Classical Heisenberg spins on the simple cubic lattice, with J₁, J₂, J₃ and J₄

The infinite simple cubic lattice consists of the integer points (x, y, z), with metric R² = x² + y² + z². Each site has a classical unit vector S in three dimensions, and H = Σ J Sᵢ·Sⱼ, counting each pair once, with couplings labelled by symmetry class.

class | R² | example | pairs per site
1 | 1 | (0,0,0) to (1,0,0) | 3
2 | 2 | (0,0,0) to (1,1,0) | 6
3 | 3 | (0,0,0) to (1,1,1) | 4
4 | 4 | (0,0,0) to (2,0,0) | 3

Bound the ground-state energy per site, E₀, for (J₁, J₂, J₃, J₄) = (5, 1, −1, 2), (3, 2, 2, 1), (12, 1, −2, 1) and (−10, 5, −5, −3).

Decimal bounds are rounded outwards (lower ones down, upper ones up). The field that saturates the spins is rounded up, and gaps come from the printed bounds.

The Luttinger–Tisza method relaxes |S| = 1 on every site to ⟨|S|²⟩ = 1 on average. The energy is then a quadratic form in Fourier modes, so E₀ ≥ min λ(k), where λ is Λ = ½ Σ J e^(ik·r), summed over the separations r. Here k·r = ux + vy + wz.
Λ = J₁(cos u + cos v + cos w) + 2J₂(cos u cos v + cos u cos w + cos v cos w) + 4J₃ cos u cos v cos w + J₄(cos 2u + cos 2v + cos 2w)

Symmetric points of the zone give:
k₁ = (0°, 0°, 0°): 3J₁ + 6J₂ + 4J₃ + 3J₄
k₂ = (180°, 0°, 0°): J₁ − 2J₂ − 4J₃ + 3J₄
k₃ = (180°, 180°, 0°): 4J₃ + 3J₄ − J₁ − 2J₂
k₄ = (180°, 180°, 180°): 6J₂ + 3J₄ − 3J₁ − 4J₃

For (5, 1, −1, 2), in terms of each class's mean C = ⟨Sᵢ·Sⱼ⟩, the energy per site is E = 15C₁ + 6C₂ − 4C₃ + 6C₄ ≥ −31. A squared sum of the spins a, b, c, … of a cluster is never negative, and averaging it over the cluster's symmetry images constrains these means. Brackets give the classes of its pairs. Elaborate squares can do better than simple ones, but are listed only where they match the best bound from λ.
On the centred square a (0,−1,0), b (−1,0,0), c (0,0,0), d (1,0,0), e (0,1,0) [ac, bc, cd, ce in class 1; ab, ad, be, de in 2; ae, bd in 4], ⟨|a + b + 2c + d + e|²⟩ = 8 + 16C₁ + 8C₂ + 4C₄, so L₁ = 2 + 4C₁ + 2C₂ + C₄ ≥ 0.
On the sites of L₁, L₂ = ⟨|a + b + c + d + e|²⟩ = 5 + 8C₁ + 8C₂ + 4C₄ ≥ 0.
On the 5-site cluster a (−1,0,0), b (0,0,0), c (1,0,0), d (0,−1,1), e (0,1,1) [ab, bc in 1; bd, be in 2; ad, ae, cd, ce in 3; ac, de in 4], L₃ = ⟨|a + b + c − d − e|²⟩ = 5 + 4C₁ − 4C₂ − 8C₃ + 4C₄ ≥ 0. So E + 75/8 = (5/2)L₁ + (3/8)L₂ + (1/2)L₃ ≥ 0.
In floating point, λ = 23, 13, −5, 1 at the symmetric points. A numerical search suggests the line k = (q, q, q). Along it, with t = cos q, λ = −4t³ + 18t² + 15t − 6, which is least at t = −0.3708. The least found is −8.8832, at k = (111.8°, 111.8°, 111.8°). A grid of N steps along each reciprocal period misses at most B(2π/N)²/8, where B sums bounds on Λ's second derivatives in those phases. With B = 63, the grids N = 8, 64, 8192 (refined only where needed, in interval arithmetic) have the least λ = −8.0711, −8.8800, −8.8832, and so prove E₀ ≥ −13.0, −8.956, −8.8833, in 0.2 s.
Coplanar spins at azimuth k·r on the site at r, with k = (111.8°, 111.8°, 111.8°), all at polar angle 90° (as whenever none is given), have C = (−0.3713678, 0.1379141, −0.0512168, −0.7241719) and E ≤ −8.8831. So −8.8833 ≤ E₀ ≤ −8.8831. Relative to the size of the upper bound, the gaps were 249% (bonds), 5.5% (squares) and 0.0023% (Luttinger–Tisza, all from the grid and rounding). The lower bound used only ⟨|S|²⟩ = 1, so it holds for every mode. The uniform mode has eigenvalue 23, so at magnetization M, E ≥ −8.8833 + 31.8833M², and a field h ≥ 63.77, which adds −hM, saturates the spins.

For (3, 2, 2, 1), E = 9C₁ + 12C₂ + 8C₃ + 3C₄ ≥ −32.
On the cube a (0,0,0), b (1,0,0), c (0,1,0), d (1,1,0), e (0,0,1), f (1,0,1), g (0,1,1), k (1,1,1) [ab, ac, ae, bd, bf, cd, cg, dk, ef, eg, fk, gk in 1; ad, af, ag, bc, be, bk, ce, ck, df, dg, ek, fg in 2; ak, bg, cf, de in 3], ⟨|a + b + c + d + e + f + g + k|²⟩ = 8 + 24C₁ + 24C₂ + 8C₃, so L₄ = 1 + 3C₁ + 3C₂ + C₃ ≥ 0.
On a (0,0,−1), b (1,0,−1), c (0,−1,0), d (1,−1,0), e (0,0,0), f (2,0,0), g (0,1,0), k (1,1,0), l (0,0,1), m (1,0,1) [ab, ae, cd, ce, eg, el, gk, lm in 1; ac, ag, bd, be, bf, bk, cl, de, df, dm, ek, em, fk, fm, gl, km in 2; ad, ak, bc, bg, cm, dl, gm, kl in 3; al, bm, cg, dk, ef in 4; af, am, bl, cf, ck, dg, fg, fl in a further class 5, with R² = 5], ⟨|a + b + c + d + e − f + g + k + l + m|²⟩ = 10 + 16C₁ + 16C₂ + 16C₃ + 6C₄, so L₅ = 5 + 8C₁ + 8C₂ + 8C₃ + 3C₄ ≥ 0.
On the octahedron a (1,0,0), b (0,1,0), c (0,0,1), d (2,2,1), e (2,1,2), f (1,2,2) [ab, ac, bc, de, df, ef in 2; ad, ae, bd, bf, ce, cf in a further class 6, with R² = 6; af, be, cd in a further class 7, with R² = 8], ⟨|d + e + f − a − b − c|²⟩ = 6 + 12C₂ − 12C₆ − 6C₇, so 1 + 2C₂ − 2C₆ − C₇ ≥ 0. On the octahedron a (1,1,−1), b (0,0,0), c (2,0,0), d (0,2,0), e (2,2,0), f (1,1,1) [ab, ac, ad, ae, bf, cf, df, ef in 3; af, bc, bd, ce, de in 4; be, cd in 7], ⟨|2a + b + c + d + e + 2f|²⟩ = 12 + 32C₃ + 16C₄ + 4C₇, so 3 + 8C₃ + 4C₄ + C₇ ≥ 0. On a (1,0,0), b (0,1,0), c (2,1,0), d (1,2,0), e (0,0,1), f (2,0,1), g (1,1,1) [ab, ac, ae, af, ag, bd, be, bg, cd, cf, cg, dg, eg, fg in 2; ad, bc, ef in 4; bf, ce, de, df in 6], ⟨|a + b + c + d + e + f + 2g|²⟩ = 10 + 40C₂ + 6C₄ + 8C₆, so 5 + 20C₂ + 3C₄ + 4C₆ ≥ 0. Adding these three with weights 2, 2 and 1 cancels C₆ and C₇ and leaves L₆ = 13 + 24C₂ + 16C₃ + 11C₄ ≥ 0. So E + 6 = (14/9)L₄ + (13/24)L₅ + (1/8)L₆ + (1/9)(1 + C₃) ≥ 0.
Here λ = 32, −6, 4, −2 at the symmetric points. The least found is −6, at k₂.
Collinear spins with k = (180°, 0°, 0°) have C = (1/3, −1/3, −1, 1) and E = −6. So E₀ = −6. The gaps were 433% (bonds) and 0 (squares).

For (12, 1, −2, 1), E = 36C₁ + 6C₂ − 8C₃ + 3C₄ ≥ −53.
On the rectangle a (0,0,0), b (1,1,0), c (0,0,1), d (1,1,1) [ac, bd in 1; ab, cd in 2; ad, bc in 3], ⟨|b + d − a − c|²⟩ = 4 + 4C₁ − 4C₂ − 4C₃, so L₇ = 1 + C₁ − C₂ − C₃ ≥ 0.
On the square a (0,0,0), b (1,0,0), c (0,1,0), d (1,1,0) [ab, ac, bd, cd in 1; ad, bc in 2], ⟨|a + b + c + d|²⟩ = 4 + 8C₁ + 4C₂, so L₈ = 1 + 2C₁ + C₂ ≥ 0.
On the centred octahedron a (0,0,−1), b (0,−1,0), c (−1,0,0), d (0,0,0), e (1,0,0), f (0,1,0), g (0,0,1) [ad, bd, cd, de, df, dg in 1; ab, ac, ae, af, bc, be, bg, cf, cg, ef, eg, fg in 2; ag, bf, ce in 4], ⟨|a + b + c + 4d + e + f + g|²⟩ = 22 + 48C₁ + 24C₂ + 6C₄, so L₉ = 11 + 24C₁ + 12C₂ + 3C₄ ≥ 0. So E + 21 = 8L₇ + 2L₈ + L₉ ≥ 0.
Here λ = 37, 21, −19, −19 at the symmetric points. A numerical search suggests the line k = (2q, 180°, q). Along it, with t = cos q, λ = 8t⁴ + 20t³ + 14t² − 21, which is least at t = 0. The least found is −21, at k = (180°, 180°, 90°).
Coplanar spins with k = (180°, 180°, 90°) have C = (−2/3, 1/3, 0, 1/3) and E = −21. So E₀ = −21. The gaps were 152% (bonds) and 0 (squares).

For (−10, 5, −5, −3), E = −30C₁ + 30C₂ − 20C₃ − 9C₄ ≥ −89.
On the octahedron a (0,0,0), b (0,1,0), c (1,1,0), d (0,0,1), e (1,0,1), f (1,1,1) [ab, ad, bc, cf, de, ef in 1; ac, ae, bd, bf, ce, df in 2; af, be, cd in 3], ⟨|b + d + f − a − c − e|²⟩ = 6 − 12C₁ + 12C₂ − 6C₃, so L₁₀ = 1 − 2C₁ + 2C₂ − C₃ ≥ 0. So E + 29 = 15L₁₀ + 5(1 − C₃) + 9(1 − C₄) ≥ 0.
Here λ = −29, −9, −29, 71 at the symmetric points. The least found is −29, at k₁ and k₃.
Collinear spins with k = (0°, 0°, 0°) have C = (1, 1, 1, 1) and E = −29. So E₀ = −29. The gaps were 207% (bonds) and 0 (squares).